A sum of squares for an Ising model with transverse fields on some sites on a triangle

Each site has a spin ½ with Pauli matrices X, Y, Z, and a string is a product of these. Enclose the lowest eigenvalue E₀ of
  (a) H = −2Z₁Z₂ − 2Z₁Z₃ + Z₂Z₃ − 2X₂ − 2X₃
  (b) H = −3Z₁Z₂ − 4Z₁Z₃ − 4Z₂Z₃ − X₁ − X₂
  (c) H = −3Z₁Z₂ − 3Z₁Z₃ − 3Z₂Z₃ − 3X₁ − 2X₂

Bounds are rounded outwards (lower ones down, upper ones up). Unless stated otherwise, percentages come from the rounded numbers as printed.

(a) Giving each term its own lowest eigenvalue, E₀ ≥ −9. The aim is to write the energy as a constant plus squares A†A, whose means cannot be negative. H is unchanged by the site permutation (2 3). Average the ground state over the group that this generates, and write ≃ between operators that then have equal means. Then H ≃ −4Z₁Z₂ + Z₂Z₃ − 4X₂. In A†A, two strings with real coefficients leave a cross term only if they commute, and a relative factor i reverses that. Take
  A₁ = Z₁Z₂ + 5Z₁Z₃ − 4X₃ − 7iZ₁Y₃ + iZ₂Y₃
    A₁†A₁ = 92 + 18Z₂Z₃ + 2Z₁Z₂X₃ − 70X₃ − 56Z₁Z₃ − 14Z₁Z₂ ≃ 92 + 18Z₂Z₃ + 2Z₁Z₂X₃ − 70X₂ − 70Z₁Z₂
Let W = A₁†A₁, and compare it with the energy term by term:
operator | coefficient in W | in 18H
Z₁Z₂ | −70 | −72
Z₂Z₃ | 18 | 18
X₂ | −70 | −72
Z₁Z₂X₃ | 2 | 0
1 | 92 | 0
So 18H ≃ W − 92 − 2Z₁Z₂ − 2X₂ − 2Z₁Z₂X₃. As ⟨W⟩ ≥ 0 and no string's mean exceeds 1 in size, E₀ ≥ (−92 − 2 − 2 − 2)/18 = −49/9 ≥ −5.4445.

For an upper bound, take the state (unnormalized, with Z = 1 on ↑):
  5|↑↑↑⟩ + 3|↑↑↓⟩ + 3|↑↓↑⟩ + |↑↓↓⟩ on sites 1, 2 and 3, with ⟨X₂⟩ = ⟨X₃⟩ = 9/11, ⟨Z₁Z₂⟩ = ⟨Z₁Z₃⟩ = 6/11, ⟨Z₂Z₃⟩ = 2/11
This gives ⟨H⟩ = −2·(6/11) − 2·(6/11) + 2/11 − 2·(9/11) − 2·(9/11) = −58/11 ≤ −5.2727.

Hence −5.4445 ≤ E₀ ≤ −5.2727, a gap of 3.3% of the trial energy's depth below the spectrum's mean (at 0). Numerically (uncertified) E₀ ≈ −5.2827, so the lower bound has 94% of the slack.

(b) Term by term, E₀ ≥ −13. H is unchanged by the site permutation (1 2). Average the ground state over the group that this generates, and write ≃ between operators that then have equal means. Then H ≃ −3Z₁Z₂ − 8Z₁Z₃ − 2X₁. Take
  A₁ = 12Z₁ − 3Z₂ − 9Z₃ − 2iY₁
    A₁†A₁ = 238 − 72Z₁Z₂ − 216Z₁Z₃ − 48X₁ + 54Z₂Z₃ ≃ 238 − 72Z₁Z₂ − 162Z₁Z₃ − 48X₁
Let W = A₁†A₁:
operator | in W | in 24H
Z₁Z₂ | −72 | −72
Z₁Z₃ | −162 | −192
X₁ | −48 | −48
1 | 238 | 0
So 24H ≃ W − 238 − 30Z₁Z₃. Thus E₀ ≥ (−238 − 30)/24 = −67/6 ≥ −11.1667.

For an upper bound, take the state:
  |↑↑↑⟩ on sites 1, 2 and 3, with ⟨X₁⟩ = ⟨X₂⟩ = 0, ⟨Z₁Z₂⟩ = ⟨Z₁Z₃⟩ = ⟨Z₂Z₃⟩ = 1
This gives ⟨H⟩ = −3 − 4 − 4 = −11.

Hence −11.1667 ≤ E₀ ≤ −11, a gap of 1.5% of the trial energy's depth below the spectrum's mean (at 0). Numerically E₀ ≈ −11.1427, so the upper bound has 86% of the slack.

(c) Term by term, E₀ ≥ −14. Take
  A₁ = 3 − 6X₁ − iZ₁Y₂ − 6iY₁Z₃
    A₁†A₁ = 82 − 36X₁ + 12Y₁Y₂ − 72Z₁Z₃
  A₂ = 3Z₁ − 6Z₂ + 3Z₃ − 2iY₁ + 2iY₂
    A₂†A₂ = 62 − 36Z₁Z₂ + 18Z₁Z₃ − 12X₁ − 36Z₂Z₃ − 24X₂ − 8Y₁Y₂
Let W = 2A₁†A₁ + 3A₂†A₂:
operator | in W | in 36H
Z₁Z₂ | 3·(−36) = −108 | −108
Z₁Z₃ | 2·(−72) + 3·18 = −90 | −108
Z₂Z₃ | 3·(−36) = −108 | −108
X₁ | 2·(−36) + 3·(−12) = −108 | −108
X₂ | 3·(−24) = −72 | −72
Y₁Y₂ | 2·12 + 3·(−8) = 0 | 0
1 | 2·82 + 3·62 = 350 | 0
So 36H = W − 350 − 18Z₁Z₃. Thus E₀ ≥ (−350 − 18)/36 = −92/9 ≥ −10.2223.

For an upper bound, take these blocks side by side:
  |↑↓⟩ + 4|↓↓⟩ on sites 1 and 3, with ⟨X₁⟩ = 8/17, ⟨Z₁⟩ = −15/17, ⟨Z₃⟩ = −1, ⟨Z₁Z₃⟩ = 15/17
  |↑⟩ + 6|↓⟩ on site 2, with ⟨X₂⟩ = 12/37, ⟨Z₂⟩ = −35/37
A term's mean is the product of its parts' means in the blocks. This gives ⟨H⟩ = −3·(−15/17)·(−35/37) − 3·(15/17) − 3·(−35/37)·(−1) − 3·(8/17) − 2·(12/37) = −6321/629 ≤ −10.0492.

Hence −10.2223 ≤ E₀ ≤ −10.0492, a gap of 1.7% of the trial energy's depth below the spectrum's mean (at 0). Numerically E₀ ≈ −10.0649, so the lower bound has 91% of the slack. Of the unrounded lower bound's slack in the ground state, in shares rounded to add up, the squares in turn hold 33%, 30%, and the leftover terms 37%.